Bottom of the lowest band, from local energies, in a tetragonal lattice with space group P4/nmm

A particle in the infinite continuum has H = −∇² + V, where

V = 0.2 C₁ − 0.2 C₂
C₁ = cos z
C₂ = sin x sin z + sin y sin z

The coordinates are the phases bᵢ·r of the cell's reciprocal basis, so ∇² = ∂x² + ∂y² + 1.5∂z², with energies in units of ħ²b₁²/2m. Reciprocal vectors G = (h, j, l) have integer entries, and |G|² = h² + j² + 1.5l². Bound the least energy E₀, which is measured from V's mean.

Bounds are rounded outwards (lower ones down, upper ones up). Percentages come from the printed numbers.

Term by term V ≥ −(0.2×1 + 0.2×2) = −0.6, and subdividing the cell proves V ≥ v = −0.448. To improve on E₀ ≥ −0.448, write H = (∇ + ∇S)†·(∇ + ∇S) + ε, with S real and periodic. Here ε = V + ∇²S − |∇S|² is the local energy of exp(−S). The first term is nonnegative and annihilates exp(−S), so min ε ≤ E₀ ≤ max ε (Barta).

Build S from C₁ and C₂. Each symmetrized wave C below has −∇²C = tC, so its coefficient in ∇Cᵢ·∇Cⱼ is that in CᵢCⱼ times (tᵢ + tⱼ − t)/2.

wave | t | size at most
C₁ | 1.5 | 1
C₂ | 2.5 | 2
C₃ = sin x sin y | 2 | 1
C₄ = cos 2x + cos 2y | 4 | 2
C₅ = cos 2z | 6 | 1
C₆ = sin x sin 2z + sin y sin 2z | 7 | 2
C₇ = sin x sin y cos 2z | 8 | 1
C₈ = cos 2x cos 2z + cos 2y cos 2z | 10 | 2

C₁² = 1/2 + (1/2) C₅, so |∇C₁|² = 3/4 − (3/4) C₅
C₁C₂ = (1/2) C₆, so ∇C₁·∇C₂ = −(3/4) C₆
C₂² = 1/2 + C₃ − (1/4) C₄ − (1/2) C₅ − C₇ + (1/4) C₈, so |∇C₂|² = 5/4 + (3/2) C₃ − (1/8) C₄ + (1/4) C₅ + (3/2) C₇ − (5/8) C₈

For S = s₁C₁ + s₂C₂, ε has mean −0.75 s₁² − 1.25 s₂², and its terms include C₁ times 0.2 − 1.5 s₁ and C₂ times −0.2 − 2.5 s₂.

The coefficients 2/15 and −0.08 would make ∇²S cancel V. Tuned for a term-by-term estimate, S = 0.13 C₁ − 0.08 C₂ gives
ε = −0.020675 + 0.005 C₁ − 0.0096 C₃ + 0.0008 C₄ + 0.011075 C₅ − 0.0156 C₆ − 0.0096 C₇ + 0.004 C₈.
The waves add up to at most 0.07608 in size, so E₀ ≥ −0.0968.

Tuned for the true minimum, S = 0.12 C₁ − 0.075 C₂ gives
ε = −0.01783125 + 0.02 C₁ − 0.0125 C₂ − 0.0084375 C₃ + 0.000703125 C₄ + 0.00939375 C₅ − 0.0135 C₆ − 0.0084375 C₇ + 0.003515625 C₈.
At (π/2, π/2, π), ε ≈ −0.0538, and subdivision proves −0.0600 ≤ ε ≤ 0.033 everywhere.

Since min ε is concave in S, it can be maximized numerically, and then proved by subdivision. The listed waves join S in order of their terms' sizes in the last ε above. The shortfall is measured from the upper end of −0.02115500 ≤ E₀ ≤ −0.02115499, which Ritz's method and a Schur complement give in 786 fully symmetric functions (the ground state is positive, so it has that symmetry).

waves in S | rounded coefficients of C₁, C₂ | E₀ ≥ | relative shortfall | time
C₁ and C₂ | 0.12, −0.075 | −0.0600 | 184% | 66 ms
+ C₅, C₆ | 0.13, −0.079 | −0.0385 | 82% | 0.1 s
+ C₃, C₄, C₇, C₈ | 0.13, −0.080 | −0.0231 | 9.2% | 0.95 s
+ 8 more from the previous row's ε | 0.13, −0.080 | −0.02132 | 0.78% | 0.7 s
+ 16 more from the previous row's ε | 0.13, −0.080 | −0.0211632 | 0.039% | 1.2 s

Add one wave to C₁ and C₂ and optimize again. C₃ with a rounded coefficient of −0.0088 gives E₀ ≥ −0.0428 (removing 44% of the shortfall), C₄ with 0.0014 gives −0.0489 (29%) and C₆ with −0.0021 gives −0.0387 (55%). C₅, C₇ and C₈ each remove little or nothing.

Second-order perturbation theory gives −0.2²×(1/2)/1.5 − 0.2²×(1/2)/2.5 ≈ −0.021333, which is provably too low, by about 0.84% of |E₀|.